Testing the textbook uncertainty estimate for an octic potential in two dimensions

(a) A particle in two dimensions has H = −∇² + V with V = 2r⁸ − 2r⁶ + r² (ħ²/2m = 1). E₀ is its lowest energy. The kinetic energy here is at least 1/⟨r²⟩. Let C be the minimum over s > 0 of F = 1/s² + V(s). Prove or refute the claim E₀ ≥ C.
(b) As in (a), with V = 2r⁸ − 2r⁶ + 4r².

Bounds, including those on C, are rounded outwards (lower ones down, upper ones up). Gaps and percentages come from the rounded numbers as printed.

(a) The ground state has no node, so work among radial states. Here ∇²ψ = ψ″ + ψ′/r, with weight r.

Jensen's inequality would settle it if V were convex in r², but −2r⁶ is concave in it. Here F = 2s⁸ − 2s⁶ + s² + 1/s², and
  s²(F − 11/6) = 2s¹⁰ − 2s⁸ + s⁴ − 11s²/6 + 1 = (s² − 5/6)²(2s⁶ + 4s⁴/3 + 5s²/6 + 1583/1104) + (289/9936)(s² − 13/34)² ≥ 0
while F(7/8) = 5764801/8388608 − 117649/131072 + 49/64 + 64/49 < 1.87. So C is at most that, and at least 11/6 > 1.83.

For real W(r), integrating ‖ψ′ + Wψ‖² by parts gives H = A†A + U, with A = d/dr + W and U = V + div W − W², where div W = W′ + W/r (it is enough to treat ψ that vanish near r = 0). As A†A ≥ 0, E₀ ≥ inf U, and a number lies under U if the difference can be written with no negative term. With W = br⁴ + ar, U = (2 − b²)r⁸ − 2r⁶ − 2abr⁵ + 5br³ + (1 − a²)r² + 2a, and inf U is largest near a = 1.41 and b = 0.672. For W = 9r⁴/16 + 11r/8,
  div W = 45r³/16 + 11/4 and W² = 81r⁸/256 + 99r⁵/64 + 121r²/64
  U = 431r⁸/256 − 2r⁶ − 99r⁵/64 + 45r³/16 − 57r²/64 + 11/4
  U − 109/40 = (r − 1)²[(431/256)r⁴(r + 1)² + (r − 1/3)²(175r²/128 + 9r/5 + 9/40) + 233r³/960 + 43r²/5760] + 9r⁵/160 + 7r⁴/256 ≥ 0
so E₀ ≥ 109/40 > 2.72. That exceeds C, so the claim is true here.

Upper bound. The mean energy of any trial state is at least E₀. The state ψ = e^(−ar²/2) has ⟨rⁿ⁺²⟩/⟨rⁿ⟩ = (n + 2)/(2a), and kinetic energy a. So ⟨H⟩ = a + 48/a⁴ − 12/a³ + 1/a, which has a minimum near a = 2.59, and a = 3 gives E₀ ≤ 3 + 16/27 − 4/9 + 1/3 = 94/27 < 3.49.

A more flexible state does better. Take ψ = (1 + 2r²)φ with φ = e^(−2r²), so that ψ′/φ = −8r³. Averaging over the normalized φ², ⟨rⁿ⁺²⟩/⟨rⁿ⟩ = (n + 2)/8, so ⟨r²⟩ = 1/4, ⟨r⁴⟩ = 1/8, ⟨r⁶⟩ = 3/32, ⟨r⁸⟩ = 3/32 and ⟨r¹²⟩ = 45/256. Then
  norm = ⟨4r⁴ + 4r² + 1⟩ = 1/2 + 1 + 1 = 5/2
  kinetic = ⟨64r⁶⟩ = 6
  potential = ⟨8r¹² − 6r⁸ + 2r⁶ + 4r⁴ + r²⟩ = 45/32 − 9/16 + 3/16 + 1/2 + 1/4 = 57/32
and E₀ ≤ (6 + 57/32)/(5/2) = 249/80 < 3.12.

So 2.72 ≤ E₀ ≤ 3.12, a gap of 13% of the zero-point energy. Numerically (uncertified) E₀ ≈ 3.011. On the same scale the lower bound misses it by 9.7%, and the upper bounds 3.49 and 3.12 by 16% and 3.6%. C ≈ 1.840 lies below the numerical E₀ by 39% of that scale.

(b) Jensen's inequality would settle it if V were convex in r², but −2r⁶ is concave in it. Here F = 2s⁸ − 2s⁶ + 4s² + 1/s², and
  s²(F − 23/6) = 2s¹⁰ − 2s⁸ + 4s⁴ − 23s²/6 + 1 = (529/144)(s² − 12/23)² + s⁴(s² − 2/3)²(2s² + 2/3) + 13s⁴/432 ≥ 0
while F(3/4) = 6561/32768 − 729/2048 + 9/4 + 16/9 < 3.873. So C is at most that, and at least 23/6 > 3.833.

With W = br⁴ + ar, U = (2 − b²)r⁸ − 2r⁶ − 2abr⁵ + 5br³ + (4 − a²)r² + 2a, and inf U is largest near a = 2.05 and b = 0.419. For W = r⁴/3 + 2r,
  div W = 5r³/3 + 4 and W² = r⁸/9 + 4r⁵/3 + 4r²
  U = 17r⁸/9 − 2r⁶ − 4r⁵/3 + 5r³/3 + 4
  U − 4 = 17r⁸/9 − 2r⁶ − 4r⁵/3 + 5r³/3 = r³(r − 1)²(17r³/9 + 11r²/3 + 10r/3 + 5/3) + r⁷/9 + r⁶/9 ≥ 0
so E₀ ≥ 4. That exceeds C, so the claim is true here.

Upper bound. The state ψ = e^(−ar²/2) has ⟨rⁿ⁺²⟩/⟨rⁿ⟩ = (n + 2)/(2a), and kinetic energy a. So ⟨H⟩ = a + 48/a⁴ − 12/a³ + 4/a, which has a minimum near a = 2.83, and a = 3 gives E₀ ≤ 3 + 16/27 − 4/9 + 4/3 = 121/27 < 4.482.

A more flexible state does better. Take ψ = (1 + r²)φ with φ = e^(−2r²), so that ψ′/φ = −4r³ − 2r. Averaging over the normalized φ², ⟨rⁿ⁺²⟩/⟨rⁿ⟩ = (n + 2)/8, so ⟨r²⟩ = 1/4, ⟨r⁴⟩ = 1/8, ⟨r⁶⟩ = 3/32, ⟨r⁸⟩ = 3/32, ⟨r¹⁰⟩ = 15/128 and ⟨r¹²⟩ = 45/256. Then
  norm = ⟨r⁴ + 2r² + 1⟩ = 1/8 + 1/2 + 1 = 13/8
  kinetic = ⟨16r⁶ + 16r⁴ + 4r²⟩ = 3/2 + 2 + 1 = 9/2
  potential = ⟨2r¹² + 2r¹⁰ − 2r⁸ + 2r⁶ + 8r⁴ + 4r²⟩ = 45/128 + 15/64 − 3/16 + 3/16 + 1 + 1 = 331/128
and E₀ ≤ (9/2 + 331/128)/(13/8) = 907/208 < 4.361.

So 4.000 ≤ E₀ ≤ 4.361, a gap of 8.4% of the zero-point energy. Numerically (uncertified) E₀ ≈ 4.3033. On the same scale the lower bound misses it by 7.0%, and the upper bounds 4.482 and 4.361 by 4.2% and 1.3%. C ≈ 3.8667 lies below the numerical E₀ by 10% of that scale.